An electron around a charged core in a spherical shell with a Robin wall: local-energy bounds

In effective atomic units, H = −½∇² − 1/r acts in the 3D continuum region 0.5 < r < 1, with ∂ψ/∂r = ψ at r = 0.5 and ψ = 0 at r = 1. Bound E, the lowest level with ℓ = 0, from both sides. Levels are counted within that sector.

Bounds, including intermediate ones, are rounded outwards (lower ones down, upper ones up). Gaps and shortfalls come from the printed numbers.

Since −1/r ≥ −2, and the lowest level without it is at least 9.457, E ≥ 7.457.

Put r = 0.5 + ½x and write the radial function as f(x)/r. On 0 < x < 1,
  Hf = [−(2 + 2x)f″ − 2f]/(1 + x).
The boundary conditions are f′(0) = (3/2)f(0) and f(1) = 0. If f > 0 inside, E lies between the extremes of the local energy e = Hf/f (Barta). For e to stay finite, f needs f″(1) = 0.

For f = a₀ + a₁x + a₂x² + a₃x³ that means 3a₀ − 2a₁ = 0, a₀ + a₁ + a₂ + a₃ = 0 and a₂ + 3a₃ = 0, so f = 4 + 6x − 15x² + 5x³ = (1 − x)(4 + 10x − 5x²). Then e = (52 + 40x + 10x²)/(4 + 14x + 5x² − 5x³), which is least near x = 0.93 and greatest at x = 0, so 5.64 ≤ E ≤ 13.

Degree 4 allows:
  f = (1 − x)(2 + 5x − x² − x³) = 2 + 3x − 6x² + x⁴,
  f′ = 3 − 12x + 4x³,
  f″ = −12 + 12x²,
  (1 + x)·Hf = 20 + 18x − 12x² − 24x³ − 2x⁴,
  e = (20 + 38x + 26x² + 2x³)/(2 + 7x + 4x² − 2x³ − x⁴).
Expand both polynomials in x^j(1 − x)^(4 − j):
j | numerator | denominator | ratio
0 | 20 | 2 | 10.00
1 | 118 | 15 | 7.87
2 | 260 | 37 | 7.03
3 | 248 | 35 | 7.09
4 | 86 | 10 | 8.60
The denominators are positive, so f has no other zero and e is a weighted mean of the ratios. Rows 2 and 0, rounded outwards, prove 7.02 ≤ E ≤ 10.00.

Degree 8 does better:
  f = (1 − x)(282 + 705x + 4x² − 299x³ + x⁴ + 40x⁵ − x⁶ − 2x⁷) = 282 + 423x − 701x² − 303x³ + 300x⁴ + 39x⁵ − 41x⁶ − x⁷ + 2x⁸,
  f′ = 423 − 1402x − 909x² + 1200x³ + 195x⁴ − 246x⁵ − 7x⁶ + 16x⁷,
  f″ = −1402 − 1818x + 3600x² + 780x³ − 1230x⁴ − 42x⁵ + 112x⁶,
  (1 + x)·Hf = 2240 + 5594x − 2162x² − 8154x³ + 300x⁴ + 2466x⁵ − 58x⁶ − 222x⁷ − 4x⁸,
  e = (2240 + 7834x + 5672x² − 2482x³ − 2182x⁴ + 284x⁵ + 226x⁶ + 4x⁷)/(282 + 987x + 709x² − 295x³ − 298x⁴ + 41x⁵ + 39x⁶ − 3x⁷ − 2x⁸).
Expand both polynomials in x^j(1 − x)^(8 − j):
j | numerator | denominator | ratio
0 | 2240 | 282 | 7.94326
1 | 25754 | 3243 | 7.94141
2 | 123230 | 15514 | 7.94315
3 | 321504 | 40478 | 7.94268
4 | 501478 | 63147 | 7.94144
5 | 479806 | 60416 | 7.94170
6 | 275480 | 34682 | 7.94303
7 | 86960 | 10950 | 7.94155
8 | 11596 | 1460 | 7.94247
Rows 1 and 0, rounded outwards, prove 7.94141 ≤ E ≤ 7.94327. Subdivision sharpens that to 7.94208 ≤ E ≤ 7.94327, with e least near x = 0.54.

The next level in the sector is Δ ≈ 40.7 higher. Polynomials fitted to flatten e about a numerical solution's energy, checked exactly, give:
degree | lower | upper | gap/Δ | seconds
5 | 7.85 | 8.03 | 0.0044 | 0.009
7 | 7.9413 | 7.9433 | 4.9e-5 | 0.01
9 | 7.94230890 | 7.94230972 | 2.0e-8 | 0.02

At E ≈ 7.942 the eigenfunction's series begins 1 + 1.5x − 2.49x² − 1.08x³ + 1.07x⁴ + 0.118x⁵, and f/282 begins 1 + 1.5x − 2.49x² − 1.07x³ + 1.06x⁴ + 0.138x⁵. The printed f of degree 8 has ⟨r⟩ ≈ 0.6751, against 0.6751 for the eigenfunction (both uncertified). Its bounds are 2.9e-5 Δ apart, while its mean energy agrees with E to 1e-8 Δ. The comparison bound falls short of the best upper bound by 0.012 Δ (potential's minimum).

Local-energy bounds on the same level with ∂ψ/∂r = −σψ at r = 1:
σ | lower | upper
0 | −0.897 | −0.896
1 | 0.647 | 0.648
10 | 5.462 | 5.463
∞ (ψ = 0) | 7.942 | 7.943
The level crosses zero between σ = 0 and 1.